Density-matrix conditions for a triangular prism in the Hubbard model

The six sites have one orbital each, and the nine bonds are 1–2–3, 4–5–6, 1–3, 1–4, 2–5, 3–6 and 4–6. The Hamiltonian is H = −t Σ hᵢⱼ + U Σ nᵢ↑nᵢ↓, where hᵢⱼ = Σσ (c†ᵢσ cⱼσ + h.c.) hops along a bond. Here t = −1 and U = 3, so energies are in units of |t|.

We bound E₀, the lowest energy of this finite lattice model with five electrons and any spin, by minimizing ⟨H⟩ under conditions that every two-electron density matrix obeys. The dual solutions are verified in interval arithmetic.

Bounds are rounded outwards (lower ones down, upper ones up, after a tiny safety margin that can shift even round values). Gaps, gains and their percentages come from the printed numbers.

The one-electron levels are −2 (twice), 0 (twice), 1 and 3, so five free electrons leave an open shell, with one in the two orbitals at 0. The best determinant found gives E₀ ≤ −5.060 and a Lanczos vector of spin 1/2 over 300 determinants gives E₀ ≤ −5.668, a correlation energy of 0.608.

Averaged over spin rotations and the 12 permutations of the sites that preserve H, the one- and two-electron density matrices have 50 distinct entries, which fix ⟨H⟩ and are tied by ⟨Σnᵢ⟩ = 5 and ⟨c†c(Σnᵢ − 5)⟩ = 0. Condition D asks for ⟨A†A⟩ ≥ 0 for every combination A of products cc, which gives blocks of 21 singlet and 15 triplet pairs. Alone, it lets all 10 electron pairs take the ground state of two electrons with the one-body terms divided by 4. That energy is at least −0.8688 for a singlet and −1.0001 for a triplet, so E₀ ≥ 10×(−1.0001) = −10.0010. This puts 2.50 electrons in one orbital.

Q does the same for c†c†, and G for c†c less a constant, with 36 charge and 36 spin operators. T1 and T2 ask for ⟨A†A + AA†⟩ ≥ 0 with A made of ccc or of c†cc, in which three-electron terms cancel; T2 has 216 spin-½ and 90 spin-3/2 operators. Symmetry splits the blocks further.

conditions | largest block | seconds | E₀ ≥ | gap/correlation energy
DQ | 8 | 0.04 | −6.619 | 156%
DG | 10 | 0.04 | −6.125 | 75%
DQG | 10 | 0.04 | −6.070 | 66%
DQG + T1 | 18 | 0.07 | −5.896 | 38%
DQG + T2 terms within a bond | 17 | 0.09 | −6.070 | 66%
DQG + T2 terms on any two sites | 26 | 0.09 | −6.031 | 60%
DQG + T1 + T2 | 56 | 0.3 | −5.813 | 24%
DQG at Sᶻ = ½, without the spin average | 20 | 0.1 | −5.904 | 39%

The optima found violate the missing conditions by these lowest eigenvalues, for A with a unit vector of coefficients over distinct products of spin orbitals.

optimum | Q (singlet, triplet) | G (charge, spin) | T1 (spin ½, 3/2) | T2 (spin ½, 3/2)
D | −1.5, −0.25 | −3.8, −0.42 | −1.5, −0.25 | −3.8, −0.42
DQ | imposed | −0.10, −0.21 | −0.084, −0.050 | −0.25, −0.24
DG | −0.033, −0.012 | imposed | −0.059, −0.034 | −0.083, −0.044
DQG | imposed | imposed | −0.045, −0.032 | −0.057, −0.034
DQG + T1 | imposed | imposed | imposed | −0.013, −0.014

A most violated T2 operator at the DQG optimum has 1%, 55% and 44% of its weight on one, two and three sites. Of the 0.257 that T1 and T2 gain together, T1 alone brings 68% and T2 within bonds 0%. Taking one block out of DQG lowers its unrounded bound by 0.250 for D's singlets, 0.242 for G's spin block, 0.077 for G's charge block, 0.048 for Q's singlets and 0.003 for D's triplets, and by under 0.001 for Q's triplets. Some of the uncertified optimal moments compare with the symmetry-averaged trial state's as follows.

moment | DQ | DQG | all five | trial state
⟨n₁↑n₁↓⟩ | 0.035 | 0.066 | 0.081 | 0.094
⟨h₁₂⟩ | −0.742 | −0.757 | −0.751 | −0.770
⟨h₁₄⟩ | −0.933 | −0.905 | −0.923 | −0.915
⟨S₁·S₂⟩ | −0.152 | −0.103 | −0.095 | −0.088
⟨S₁·S₄⟩ | −0.285 | −0.155 | −0.154 | −0.133
natural occupation 2 | 1.899 | 1.876 | 1.885 | 1.894
natural occupation 3 | 0.510 | 0.548 | 0.534 | 0.542
natural occupation 4 | 0.510 | 0.548 | 0.534 | 0.542

As the electron number N varies, the first three rungs give these lower bounds. A dash marks a correlation energy that is too small to divide by.

N | best determinant | trial spin | E₀ ≤ | DQ | DG | DQG | last gap/correlation energy
2 | −3.999 | 1 | −3.999 | −4.001 | −4.001 | −4.001 | –
3 | −5.050 | 1/2 | −5.323 | −5.508 | −5.469 | −5.389 | 24%
4 | −5.999 | 0 | −6.559 | −6.995 | −6.593 | −6.589 | 5.4%
5 | −5.060 | 1/2 | −5.668 | −6.619 | −6.125 | −6.070 | 66%
6 | −3.999 | 1 | −4.604 | −5.606 | −5.144 | −5.060 | 75%
7 | −2.215 | 1/2 | −2.811 | −3.713 | −3.405 | −3.175 | 61%